The best shape of cluster for the spinless t–V model on the body-centred cubic lattice at n = 1/2

Spinless fermions move on an infinite three-dimensional lattice. The bond vectors, in the lattice basis, are (1,0,0), (0,1,0), (0,0,1), (1,1,1). Each site has eight bonds.

  H = Σ_bonds [−t T_ij + V q_i q_j],

with T_ij = c†_i c_j + h.c. and q_i = n_i − ½. Here t = 1 and V = 4. There are n = 1/2 fermions per site, and e is the ground-state energy per site.

Which of these clusters of seven sites gives the highest lower bound on e? Sites are named by position, so 100 is the site at (1,0,0).
  (a) 000 001 002 012 102 111 222
  (b) 010 011 021 101 111 112 222
  (c) 000 011 101 111 121 211 222
  (d) 000 001 010 012 112 121 122
  (e) 000 001 010 011 012 021 122
  (f) 000 001 010 011 100 111 222
  (g) 000 001 010 011 100 101 110
  (h) 000 001 010 011 100 101 111
  (i) 000 001 010 011 101 111 112

Bounds are rounded outwards (lower ones down, upper ones up), and a tiny safety margin can shift even round values. Gaps come from the printed numbers.

Averaging a ground state over the lattice's symmetries keeps its energy and gives equivalent terms equal means. So if a cluster operator h has the same total coefficient, for each type of term, as one cell of H, then e = ⟨h⟩, which is at least the lowest level λ of h over all sectors of particle number. Particle–hole symmetry makes a chemical potential unnecessary. A cluster's means refer to the lowest state of h, or to a mixture if there are several. A cell has four bonds, so with the sites numbered as listed, equal weights are:
cluster | bonds | shape | weight of a bond | of a site
(a) | 12 16 23 34 35 67 | tree | 2/3 | 1/7
(b) | 12 23 25 45 56 57 | tree | 2/3 | 1/7
(c) | 14 24 34 45 46 47 | star | 2/3 | 1/7
(d) | 12 13 25 36 45 57 67 | 6-ring, one dangling site | 4/7 | 1/7
(e) | 12 13 24 34 45 46 47 | 4-ring, three dangling sites | 4/7 | 1/7
(f) | 12 13 15 16 24 34 46 67 | three 4-rings, two dangling sites | 1/2 | 1/7
(g) | 12 13 15 24 26 34 37 56 57 | three 4-rings | 4/9 | 1/7
(h) | 12 13 15 17 24 26 34 47 56 67 | seven 4-rings | 2/5 | 1/7
(i) | 12 13 16 24 25 27 34 46 56 67 | eight 4-rings | 2/5 | 1/7

Upper bounds come from trial states. Uncorrelated sites, filled at random, have energy 0. A Hartree–Fock state in a doubled cell (densities that differ by up to 0.98 on equivalent sites) gives e ≤ −4.1387. Separate rods holding 2/3 of the bonds, in matrix-product states of bond dimension 50, give e ≤ −1.5300. A gap is the distance from a lower bound to −4.1387, relative to the energy 4.1387 gained over the uncorrelated sites.

N lists the particle numbers in one optimal mixture, with uncertified probabilities.
cluster | equal weights | optimized weights | gap | N | seconds
(a) | −5.0370 | −4.7695 | 15% | 2 (0.02), 3 (0.48), 4 (0.48), 5 (0.02) | 0.2
(b) | −4.6880 | −4.4931 | 8.6% | 2 (0.02), 3 (0.48), 4 (0.48), 5 (0.02) | <0.1
(c) | −4.3786 | −4.3786 | 5.8% | 1 (0.50), 6 (0.50) | <0.1
(d) | −4.8716 | −4.7254 | 14% | 2 (0.01), 3 (0.49), 4 (0.49), 5 (0.01) | 0.1
(e) | −4.5660 | −4.3952 | 6.2% | 2 (0.498), 5 (0.498), others (0.004) | <0.1
(f) | −4.5756 | −4.4202 | 6.8% | 2 (0.01), 3 (0.49), 4 (0.49), 5 (0.01) | 0.1
(g) | −4.5659 | −4.4947 | 8.6% | 3 (0.50), 4 (0.50) | <0.1
(h) | −4.4693 | −4.3901 | 6.1% | 3 (0.50), 4 (0.50) | 0.1
(i) | −4.4515 | −4.3807 | 5.8% | 3 (0.499), 4 (0.499), others (0.002) | <0.1

Cluster (c) is best either way. More bonds do not settle it: (h) has 10, against 6 in (c). Reweighting helps (a) most, by 0.2675.

The weights of (a) round to
  h = −0.71 T_12 − 0.66 T_23 − 2.52(T_34 + T_35)/2 − 0.11 T_67 − 0.3 q_1 q_2 + 1.26 q_1 q_6 + 9.92 q_2 q_3 + 5.17(q_3 q_4 + q_3 q_5)/2 − 0.05 q_6 q_7.
With 0, 1, 2, … fermions the lowest levels are about 4.00, −4.14, −4.771, −4.772, −4.772, −4.771, −4.14, 4.00. The proved minimum gives e ≥ −4.7716. A separate certificate, not shown, has less rounded coefficients, and its own minimum over all particle numbers gives −4.7695.

The weights of (i) round to
  h = −1.68(T_12 + T_16 + T_24 + T_46)/4 − 0.69(T_13 + T_34)/2 − 1.63(T_25 + T_27 + T_56 + T_67)/4 + 15.56(q_1 q_2 + q_1 q_6 + q_2 q_4 + q_4 q_6)/4 − 0.13(q_1 q_3 + q_3 q_4)/2 + 0.57(q_2 q_5 + q_2 q_7 + q_5 q_6 + q_6 q_7)/4.
The levels are about 4.00, −0.89, −4.381, −4.381, −4.381, −4.381, −0.89, 4.00. The proved minimum gives e ≥ −4.3809. A separate certificate with less rounded coefficients gives −4.3807.

For (c) the weights round to
  h = −4(T_14 + T_24 + T_34 + T_45 + T_46 + T_47)/6 + 16(q_1 q_4 + q_2 q_4 + q_3 q_4 + q_4 q_5 + q_4 q_6 + q_4 q_7)/6.
The levels are about 4.00, −4.379, −3.25, −2.43, −2.43, −3.25, −4.379, 4.00. The proved minimum gives e ≥ −4.3786.

The gap 0.2399 of (c) splits among the terms of H by the difference of their uncertified means:
term | coefficient per site | mean in the bound | in the best trial state | part of the gap
T_ij | −4 | 0.180 | 0.068 | 0.448
q_i q_j | 16 | −0.229 | −0.242 | −0.208

Two shapes can share H, each adding its own λ. Pairing (c) with (a), (b), (d), (e), (f), (g), (h) or (i) gains nothing at this precision.

Result: −4.3786 ≤ e ≤ −4.1387, a gap of 5.8%. The lower bound comes from cluster (c), as worked above.

With V set to zero, the optimized bounds become (a) −2.3095, (b) −2.0001, (c) −1.6330, (d) −2.3095, (e) −1.7889, (f) −1.6330, (g) −2.0001, (h) −1.6001 and (i) −1.4143, so now (i) is best.